Free energy of the spin-½ Heisenberg antiferromagnet on the body-centred cubic lattice with two types of bond at T = 5

The infinite body-centred cubic lattice has a site at each integer (x,y,z). Sites that differ by (1,0,0) or (0,1,0) share a bond of type 1, and those that differ by (0,0,1) or (1,1,1) share a bond of type 2. Each site has Pauli matrices σ = (X, Y, Z), and H is the sum of σᵢ·σⱼ over bonds of type 1 and (1/2) σᵢ·σⱼ over bonds of type 2. Bound f = −T ln tr e^(−H/T) per site.

Bounds are rounded outwards (lower ones down, upper ones up). Gaps and their scale Δ come from the printed numbers, and Δ is rounded up.

Cover the lattice with copies of a tile of N sites. The product of their Gibbs states gives Nf ≤ −T ln tr e^(−H_tile/T) + ⟨cut bonds⟩ (Gibbs–Bogoliubov).

The tile 1 = (0,−1,0), 2 = (0,0,0), repeated by (1,0,0), (0,2,0) and (0,0,1), has these levels.
total spin 0: −3
total spin 1: 1
The trace is e^(3/5) + 3e^(−1/5) ≈ 4.2783, and the cut bonds average zero, so f ≤ −3.6338.

The tile 1 = (0,−1,0), 2 = (0,0,0), 3 = (0,1,0), repeated by (1,0,0), (0,3,0) and (0,0,1), has these levels.
total spin 1/2: −4, 0
total spin 3/2: 2
The trace is 2e^(4/5) + 2 + 4e^(−2/5) ≈ 9.132, so f ≤ −3.6863.

The tile 1 = (0,0,0), 2 = (1,0,0), 3 = (0,1,0), 4 = (1,1,0), repeated by (2,0,0), (0,2,0) and (0,0,1), has these levels.
total spin 0: −8, 0
total spin 1: −4, 0 (×2)
total spin 2: 4
The trace is e^(8/5) + 3e^(4/5) + 7 + 5e^(−4/5) ≈ 20.876, so f ≤ −3.7982.

The tile 1 = (0,−1,0), 2 = (1,−1,0), 3 = (0,0,0), 4 = (1,0,0), 5 = (0,1,0), 6 = (1,1,0), repeated by (2,0,0), (0,3,0) and (0,0,1), has these levels.
total spin 0: the characteristic polynomial has the factor E³ + 15E² + 27E − 51, and the levels are −12.518, −5, −3.611, −1, 1.128
total spin 1: the characteristic polynomial has the factor E⁴ + 10E³ − 8E² − 138E + 7, and the levels are −9.241, −2 − √17, −5, −4.296, −3, 0.051, 1, −2 + √17, 3.486
total spin 2: −3, 1 (×2), 3, 5
total spin 3: 7
With them unrounded, the trace is e^(2.50) + 3e^(1.85) + 3e^(1.22) + 4e^(1) + 3e^(0.86) + … ≈ 101.469, so f ≤ −3.8497.

These are the bounds from the tiles found to keep the most squared coupling, with times that leave out that search.
N | bonds kept | f ≤ | time
2 | 1 of 8 | −3.6338 | <0.01 s
3 | 2 of 12 | −3.6863 | <0.01 s
4 | 4 of 16 | −3.7982 | <0.01 s
6 | 7 of 24 | −3.8497 | <0.01 s
8 | 10 of 32 | −3.8756 | 0.02 s
9 | 12 of 36 | −3.9010 | 0.04 s
11 | 15 of 44 | −3.9097 | 0.3 s
12 | 17 of 48 | −3.9268 | 1 s

Now order the sites by z, then y, then x. Give each a shield, a few earlier sites, and let h be its bonds to earlier sites. By strong subadditivity, f is at least the mean over sites of ⟨h⟩ − T[S(site and shield) − S(shield)]. Each term alone is at least −T ln λmax(R), where R is e^(−h/T) traced over the site.
(0,0,0) has the earlier neighbours (−1,0,0), (0,−1,0), (0,0,−1), (−1,−1,−1), and R has eigenvalues 2.000, 2.086 (×3), 2.099, 2.282 (×3), 2.377 (×3), 2.661 (×5). Its shield then grows by (1,−1,0), (0,1,−1).
So −5 ln(2.661) gives f ≥ −4.90. The Markov entropy decomposition instead minimizes that mean over density matrices that agree wherever their images under H's symmetries overlap, with shields grown to k sites. Its gap to the best tiling's f ≤ −3.9268 is given relative to Δ = 1.12, the most that the best lower bound lets f lie below −T ln 2.
k | unknown averages | f ≥ | gap/Δ | time
4 | 19 | −4.8553 | 83% | 0.2 s
5 | 91 | −4.6937 | 68% | 0.9 s
6 | 361 | −4.5843 | 59% | 8 s

These are some uncertified averages in the density matrices that attain those bounds, with a dash where none of them holds the sites.
average | k = 4 | k = 5 | k = 6
⟨XX⟩ on (0,0,0), (1,0,0) | −0.313 | −0.290 | −0.291
⟨XX⟩ on (0,0,0), (0,0,1) | −0.268 | −0.263 | −0.237
⟨ZZ⟩ on (0,0,0), (1,−1,0) | 0.333 | 0.201 | 0.202
⟨ZZ⟩ on (−1,0,0), (0,0,−1) | 0.328 | 0.295 | 0.206
⟨ZZ⟩ on (−1,0,0), (−1,−1,−1) | 0.328 | 0.295 | 0.276
⟨ZZ⟩ on (−1,0,0), (1,−1,0) | – | −0.373 | −0.306
⟨ZZ⟩ on (0,0,−1), (−1,−1,−1) | 0.333 | 0.333 | 0.287
⟨ZZ⟩ on (0,0,−1), (1,−1,0) | – | −0.459 | −0.424

For comparison, the high-temperature series −T ln 2 − (15/4)T⁻¹ − (9/4)T⁻² + (7/32)T⁻³ is no bound. It is set beside the bounds on f here.
T | k = 5 ≥ | tiles ≤ | series
20 | −14.141 | −13.972 | −14.056
10 | −7.511 | −7.155 | −7.329
5 | −4.694 | −3.926 | −4.304
5/2 | −4.065 | −2.626 | −3.579
5/4 | −4.237 | −2.289 | −5.194